Young-diagram inequalities for an SU(4) strip with three sites, one triangle and one hexagon per cell

For each n ∈ ℤ, the sites aₙ, bₙ and cₙ have four states (colours), P swaps two sites, and

H = Σₙ [P(aₙ, bₙ) + P(aₙ, cₙ) + P(aₙ, bₙ₊₁) + P(bₙ, cₙ) + P(cₙ, aₙ₊₂)].

Bound the ground-state energy per cell, e, in exact rationals.

Bounds are rounded outwards (lower ones down, upper ones up), but values after ≈ are rounded to the nearest. The gap and percentages come from the printed bounds.

Averaged over n, let x = ⟨P(aₙ, bₙ)⟩, y = ⟨P(aₙ, cₙ)⟩, z = ⟨P(aₙ, bₙ₊₁)⟩, u = ⟨P(bₙ, cₙ)⟩ and v = ⟨P(cₙ, aₙ₊₂)⟩, so that e = x + y + z + u + v. A block here is two groups of sites, with one coupling inside each and one between them. The sum P(A) of all swaps in a group equals Σ(column − row) over the boxes of its Young diagram, which has at most four rows and is written by row lengths. The swaps across are P(A; B) = P(A ∪ B) − P(A) − P(B), and α⊗β → γ gives the diagrams of A, B and A ∪ B. A block's lowest level is a linear inequality on the means, and a linear program combines these.

Single bonds give x ≥ −1, y ≥ −1, z ≥ −1, u ≥ −1 and v ≥ −1, so e ≥ −1 − 1 − 1 − 1 − 1 = −5. Such blocks of three or four gain nothing in x, y, z, u and v alone.

Blocks of five sites:
- P(c₁, b₃, c₃, b₄; a₃) is least for [211]⊗[1] → [2111], at −5 + 2 = −3, so x + y + z + v ≥ −3 (the last optimum had −4).
Then e = (x + y + z + v) + u ≥ −3 − 1 = −4. An optimal point is x = −2/3, y = −1/3, z = −1, u = −1, v = −1. Such blocks of six gain nothing in x, y, z, u and v alone.

All two-group blocks of up to six among nine consecutive sites (ordered a₁, b₁, c₁, a₂, …), with 24 unknowns, give e ≥ −3.9454 from 20 inequalities, a separate certificate that is not printed.

From above, take products of antisymmetrized blocks. A swap is −1 inside one, and between blocks its mean is the chance of equal colours. Periods of 1, 2, 3 and 4 cells were searched.
- Single sites, repeated every cell: give colour 1 to a₁, colour 2 to b₁ and colour 3 to c₁. Then x = 0, y = 0, z = 0, u = 0 and v = 0, so e ≤ 0.
- Pairs, repeated every four cells: antisymmetrize a₁b₂ in colours {1, 2}, b₁c₁ in colours {3, 4}, a₂c₂ in colours {3, 4}, a₃b₃ in colours {1, 2} and a₄c₄ in colours {1, 2}; give colour 3 to c₃, b₄. Then x = (3×0 − 1)/4 = −1/4, y = (2×0 − 2×1)/4 = −1/2, z = (−1 + 3×0)/4 = −1/4, u = (−1 + 3×0)/4 = −1/4 and v = 0, so e ≤ −5/4 = −1.25.
- Up to four sites, repeated every three cells: antisymmetrize a₁b₁c₁ in colours {1, 2, 3}, a₂b₂c₂ in colours {1, 2, 4} and a₃b₃c₃ in colours {1, 3, 4}. Then x = −1, y = −1, z = 2/9, u = −1 and v = 2/9, so e ≤ −23/9 ≈ −2.5556.

Numerically, weighted clusters of 8 sites certify e ≥ −3.916 (0.7 s for the best cluster tried), and a matrix-product state of bond dimension 32 certifies e ≤ −2.999 (11 s). The gap between the rational bounds −3.9454 (from all two-group blocks) and −23/9 is 1.39, about 33% of the best upper bound's depth below the infinite-temperature energy of 1.25.

The matrix-product state has x = −0.873, y = −0.919, z = −0.306, u = −0.895 and v = −0.006 (uncertified).

With coupling J on the v bonds, e = x + y + z + u + Jv. Leaving out the uncoupled pairs, the inequalities above give:

J | optimal x, y, z, u, v | e ≥
0 to 1 | −1, −1, −1, −1, 0 | −4
1 to 4 | −1/3, −2/3, −1, −1, −1 | −3 − J